Anticommuting sets for eight Majorana fermions with eight couplings

The γᵢ are Hermitian, with γᵢγⱼ + γⱼγᵢ = 2δᵢⱼ, and act on 16 states, of both fermion parities. A string is a Hermitian product such as iγ₁γ₂, and squares to 1. Enclose the lowest eigenvalue E₀ of
  (a) H = −γ₁γ₂γ₃γ₆ − 2γ₁γ₂γ₃γ₇ − 2γ₁γ₃γ₄γ₆ + 3γ₁γ₃γ₇γ₈ + 2γ₁γ₄γ₇γ₈ − 3γ₂γ₃γ₇γ₈ + 3γ₃γ₄γ₅γ₈ + γ₃γ₅γ₆γ₇
  (b) H = 3γ₁γ₂γ₃γ₆ − γ₁γ₂γ₃γ₇ + 2γ₁γ₃γ₄γ₆ + 2γ₁γ₃γ₇γ₈ − 2γ₁γ₄γ₇γ₈ − 2γ₂γ₃γ₇γ₈ + 3γ₃γ₄γ₅γ₈ − 3γ₃γ₅γ₆γ₇

Bounds are rounded outwards (lower ones down, upper ones up). Percentages come from the rounded numbers as printed.

(a) Giving each term its own lowest eigenvalue, E₀ ≥ −17. These terms anticommute:
  γ₁γ₂γ₃γ₆ with γ₁γ₂γ₃γ₇, γ₁γ₃γ₄γ₆, γ₁γ₄γ₇γ₈, γ₃γ₄γ₅γ₈
  γ₁γ₂γ₃γ₇ with γ₁γ₃γ₇γ₈, γ₂γ₃γ₇γ₈, γ₃γ₄γ₅γ₈
  γ₁γ₃γ₄γ₆ with γ₂γ₃γ₇γ₈
  γ₁γ₃γ₇γ₈ with γ₁γ₄γ₇γ₈, γ₂γ₃γ₇γ₈
  γ₁γ₄γ₇γ₈ with γ₃γ₅γ₆γ₇
A sum Σ aP of mutually anticommuting strings squares to Σ a², so it is at least −√(Σ a²). Splitting the terms into such groups,
  −γ₁γ₂γ₃γ₆ − 2γ₁γ₂γ₃γ₇ + 3γ₃γ₄γ₅γ₈ ≥ −√(1 + 4 + 9) = −√14
  −2γ₁γ₃γ₄γ₆ − 3γ₂γ₃γ₇γ₈ ≥ −√(4 + 9) = −√13
  3γ₁γ₃γ₇γ₈ + 2γ₁γ₄γ₇γ₈ ≥ −√(9 + 4) = −√13
  γ₃γ₅γ₆γ₇ ≥ −1
and E₀ ≥ −1 − 2√13 − √14 ≥ −11.9528.

Putting a = ⟨P⟩ gives Σ⟨P⟩² ≤ 1 on any such set. These inequalities can be added with weights, even where the sets overlap. The weighted sets
  7 × {γ₁γ₂γ₃γ₆, γ₁γ₂γ₃γ₇, γ₃γ₄γ₅γ₈}
  5 × {γ₁γ₃γ₄γ₆, γ₂γ₃γ₇γ₈}
  5 × {γ₁γ₂γ₃γ₇, γ₁γ₃γ₇γ₈, γ₂γ₃γ₇γ₈}
  3 × {γ₁γ₃γ₇γ₈, γ₁γ₄γ₇γ₈}
  3 × {γ₁γ₄γ₇γ₈, γ₃γ₅γ₆γ₇}
add up to 7⟨γ₁γ₂γ₃γ₆⟩² + 12⟨γ₁γ₂γ₃γ₇⟩² + 5⟨γ₁γ₃γ₄γ₆⟩² + 8⟨γ₁γ₃γ₇γ₈⟩² + 6⟨γ₁γ₄γ₇γ₈⟩² + 10⟨γ₂γ₃γ₇γ₈⟩² + 7⟨γ₃γ₄γ₅γ₈⟩² + 3⟨γ₃γ₅γ₆γ₇⟩² ≤ 23. By Cauchy–Schwarz, with each squared coupling divided by its coefficient in that sum,
  ⟨H⟩² ≤ 23·(1/7 + 4/12 + 4/5 + 9/8 + 4/6 + 9/10 + 9/7 + 1/3) = 107939/840,
so E₀ ≥ −11.3358.

For an upper bound, start from the uniform mixture with γ₁γ₃γ₄γ₆ = 1, γ₃γ₄γ₅γ₈ = γ₁γ₃γ₇γ₈ = −1. With c = cos θ and s = sin θ, U = exp(iθG/2) has U†PU = cP + i·sPG if P anticommutes with G. Apply U in turn for
  G = iγ₁γ₂, c₁ = 15/17, s₁ = −8/17
  G = iγ₃γ₄, c₂ = 24/25, s₂ = 7/25
  G = iγ₁γ₂γ₄γ₅γ₇γ₈, c₃ = 24/25, s₃ = −7/25
Only products of the fixed strings have nonzero means in the starting state, so ⟨γ₁γ₂γ₃γ₆⟩ = 0, ⟨γ₁γ₂γ₃γ₇⟩ = −s₃ = 7/25, ⟨γ₁γ₃γ₄γ₆⟩ = c₁ = 15/17, ⟨γ₁γ₃γ₇γ₈⟩ = −c₁c₂c₃ = −1728/2125, ⟨γ₁γ₄γ₇γ₈⟩ = −c₁s₂ = −21/85, ⟨γ₂γ₃γ₇γ₈⟩ = −s₁c₂c₃ = 4608/10625, ⟨γ₃γ₄γ₅γ₈⟩ = −c₃ = −24/25, ⟨γ₃γ₅γ₆γ₇⟩ = −c₂ = −24/25. This gives ⟨H⟩ = −2·(7/25) − 2·(15/17) + 3·(−1728/2125) + 2·(−21/85) − 3·(4608/10625) + 3·(−24/25) − 24/25 ≤ −10.3994.

Hence −11.3358 ≤ E₀ ≤ −10.3994, a gap of 9.0% of the trial energy's depth below the spectrum's mean (at 0). Numerically (uncertified) E₀ ≈ −10.8615, so the lower bound has 51% of the slack. In the numerical ground state the sets have Σ⟨P⟩² ≈ 0.98, 0.97, 0.89, 0.77, 0.97. Equality in the bound would need, among other things, ⟨γ₁γ₄γ₇γ₈⟩ ≈ −0.68, ⟨γ₁γ₃γ₇γ₈⟩ ≈ −0.76 and ⟨γ₂γ₃γ₇γ₈⟩ ≈ 0.61, where that state has −0.54, −0.69 and 0.56.

(b) Term by term, E₀ ≥ −18. Grouping the terms,
  3γ₁γ₂γ₃γ₆ − γ₁γ₂γ₃γ₇ + 3γ₃γ₄γ₅γ₈ ≥ −√(9 + 1 + 9) = −√19
  −3γ₃γ₅γ₆γ₇ − 2γ₁γ₄γ₇γ₈ ≥ −√(9 + 4) = −√13
  2γ₁γ₃γ₇γ₈ − 2γ₂γ₃γ₇γ₈ ≥ −√(4 + 4) = −2√2
  2γ₁γ₃γ₄γ₆ ≥ −2
and E₀ ≥ −2 − 2√2 − √13 − √19 ≥ −12.7929.

The weighted sets
  1 × {γ₁γ₂γ₃γ₆, γ₁γ₃γ₄γ₆}
  3 × {γ₁γ₂γ₃γ₆, γ₁γ₂γ₃γ₇, γ₃γ₄γ₅γ₈}
  1 × {γ₁γ₃γ₄γ₆, γ₂γ₃γ₇γ₈}
  2 × {γ₁γ₂γ₃γ₇, γ₁γ₃γ₇γ₈, γ₂γ₃γ₇γ₈}
  3 × {γ₁γ₄γ₇γ₈, γ₃γ₅γ₆γ₇}
add up to 4⟨γ₁γ₂γ₃γ₆⟩² + 5⟨γ₁γ₂γ₃γ₇⟩² + 2⟨γ₁γ₃γ₄γ₆⟩² + 2⟨γ₁γ₃γ₇γ₈⟩² + 3⟨γ₁γ₄γ₇γ₈⟩² + 3⟨γ₂γ₃γ₇γ₈⟩² + 3⟨γ₃γ₄γ₅γ₈⟩² + 3⟨γ₃γ₅γ₆γ₇⟩² ≤ 10. By Cauchy–Schwarz,
  ⟨H⟩² ≤ 10·(9/4 + 1/5 + 4/2 + 4/2 + 4/3 + 4/3 + 9/3 + 9/3) = 907/6,
so E₀ ≥ −12.2950.

For an upper bound, start from the uniform mixture with γ₁γ₂γ₃γ₆ = γ₁γ₃γ₇γ₈ = −1, γ₃γ₅γ₆γ₇ = 1. Apply U in turn for
  G = iγ₂γ₄, c₁ = 3/5, s₁ = −4/5
  G = iγ₁γ₂, c₂ = 15/17, s₂ = −8/17
  G = iγ₁γ₃γ₄γ₅γ₆γ₈, c₃ = 24/25, s₃ = −7/25
Then ⟨γ₁γ₂γ₃γ₆⟩ = −c₁c₃ = −72/125, ⟨γ₁γ₂γ₃γ₇⟩ = 0, ⟨γ₁γ₃γ₄γ₆⟩ = s₁c₂ = −12/17, ⟨γ₁γ₃γ₇γ₈⟩ = −c₂c₃ = −72/85, ⟨γ₁γ₄γ₇γ₈⟩ = −s₃ = 7/25, ⟨γ₂γ₃γ₇γ₈⟩ = −s₂ = 8/17, ⟨γ₃γ₄γ₅γ₈⟩ = s₁ = −4/5, ⟨γ₃γ₅γ₆γ₇⟩ = c₃ = 24/25. This gives ⟨H⟩ = 3·(−72/125) + 2·(−12/17) + 2·(−72/85) − 2·(7/25) − 2·(8/17) + 3·(−4/5) − 3·(24/25) ≤ −11.6150.

Hence −12.2950 ≤ E₀ ≤ −11.6150, a gap of 5.9% of the trial energy's depth below the spectrum's mean (at 0). Numerically E₀ ≈ −11.8553, so the lower bound has 65% of the slack. In the ground state the sets have Σ⟨P⟩² ≈ 0.87, 0.99, 0.87, 0.92, 0.99. Equality in the bound would need, among other things, ⟨γ₁γ₄γ₇γ₈⟩ ≈ 0.54, ⟨γ₁γ₂γ₃γ₆⟩ ≈ −0.61 and ⟨γ₁γ₃γ₄γ₆⟩ ≈ −0.81, where that state has 0.34, −0.52 and −0.77.